LiH³⁺ along a magnetic field of 2.4e10 T

Nuclei of charges 3 and 1 are fixed on the z axis at −0.1 and 0.1, at distances r₁ and r₂ from the electron. In atomic units the nonrelativistic electron has H = ½(p + A)² − 50000 − 3/r₁ − 1/r₂, with A = 50000(−y, x, 0), so B = 100000, and the lowest Landau level is at 0. In the 3D continuum, enclose E, the lowest level with L_z = −2.

Bounds, including those on constants and percentages, are rounded outwards (lower ones down, upper ones up). Gaps and percentages come from the printed numbers.

A share 0.0034 of p²/2 holds the united charge's level n = 3 at −(8/9)/0.0034, and lowers the Landau level by 150000(1 − √0.9966) ≈ 255, so E ≥ −517.

The Landau level n costs 100000n. Let Vₙ(z) be the attraction's element between levels 0 and n. A unit charge at the origin has V₀ = √50000·[(3 − 4ζ² + 4ζ⁴)g + 6ζ − 4ζ³]/8, with ζ = √50000·|z| and g = √π exp(ζ²) erfc ζ. That peaks at (3/8)√(50000π) ≤ 148.7, where (Vₙ/V₀)² = 1/12, 3/128 and 5/512 for n = 1, 2, 3, and falls as 1/|z| − 0.00003/|z|³. On n ≥ 1, a computed matrix norm gives 1/r ≤ 0.53n√B, so the attraction uses at most 4·0.53/√100000 ≤ 0.0068 of those levels' cost. Completing the square on them puts E between the lowest levels of the 1D wells V₀ (of all the nuclei) and
  W = V₀ + Y/0.9932,  Y = Σ Vₙχₙ over all n ≥ 1.
Freezing z gives χₙ = Vₙ/(100000n), and Schur's test allows the smoothed χₙ = (100000n + ½p_z²)⁻¹Vₙ. The table's Y is summed from unrounded Vₙ.
z | axial attraction | V₀ | V₁ | V₂ | frozen Y | smoothed Y
−0.1 | ∞ | 451 | 129 | 68 | 0.20 | 0.16
0 | 40.0 | 39.9 | 0.0685 | 2.9e-4 | 4.7e-8 | 4.7e-8
0.1 | ∞ | 164 | 42.9 | 23 | 0.022 | 0.018
0.102 | 515 | 155 | 36.3 | 17 | 0.015 | 0.013
0.104 | 265 | 138 | 25.5 | 10 | 0.0071 | 0.0072
0.108 | 139 | 107 | 11.4 | 2.9 | 0.0014 | 0.0016
0.116 | 76.4 | 70.4 | 2.89 | 0.33 | 8.4e-5 | 9.8e-5
0.14 | 37.5 | 37.0 | 0.256 | 0.0062 | 6.5e-7 | 6.8e-7
0.26 | 14.6 | 14.6 | 0.00532 | 7.3e-6 | 2.8e-10 | 2.8e-10

With fine steps, and χ₁ to χ_N smoothed and used in the trial f(z)(|0⟩ + Σχₙ|n⟩):
N | lower | upper | gap/binding | seconds
0 | −94.739 | −94.720 | 0.020% | 0.6
1 | −94.7381 | −94.7297 | 0.0089% | 0.6
3 | −94.7380 | −94.7308 | 0.0076% | 0.7
10 | −94.7380 | −94.7310 | 0.0074% | 0.7
Relative gaps use the electron's binding energy at the best upper bound, 94.731, or about 2580 eV. The adiabatic approximation, which keeps V₀ alone, has its level between −94.7273 and −94.7205. So the fine steps account for a gap of at most 0.0072%, and that approximation misses between 0.0039% and 0.019% of the binding. The binding energy is overstated 5.5 times by the shared kinetic energy.

The adiabatic state has ⟨V₀⟩ ≈ 132, ⟨z⟩ ≈ −0.093 and √⟨z²⟩ ≈ 0.116 (uncertified), and rms distance from the axis √(6/100000) ≈ 0.00775.

At spacing R the nuclei repel with 3/R:
R | E from | to | total from | to
0.05 | −119.614 | −119.605 | −59.614 | −59.605
0.1 | −105.916 | −105.908 | −75.916 | −75.908
0.15 | −98.452 | −98.444 | −78.452 | −78.444
0.2 | −94.738 | −94.731 | −79.738 | −79.731
0.3 | −91.870 | −91.862 | −81.870 | −81.862
0.4 | −90.833 | −90.825 | −83.333 | −83.325
0.8 | −89.505 | −89.497 | −85.755 | −85.747
These points don't bracket a minimum. A lone Li²⁺ with L_z = −2 has its lowest level between −88.246 and −88.239, below every total here.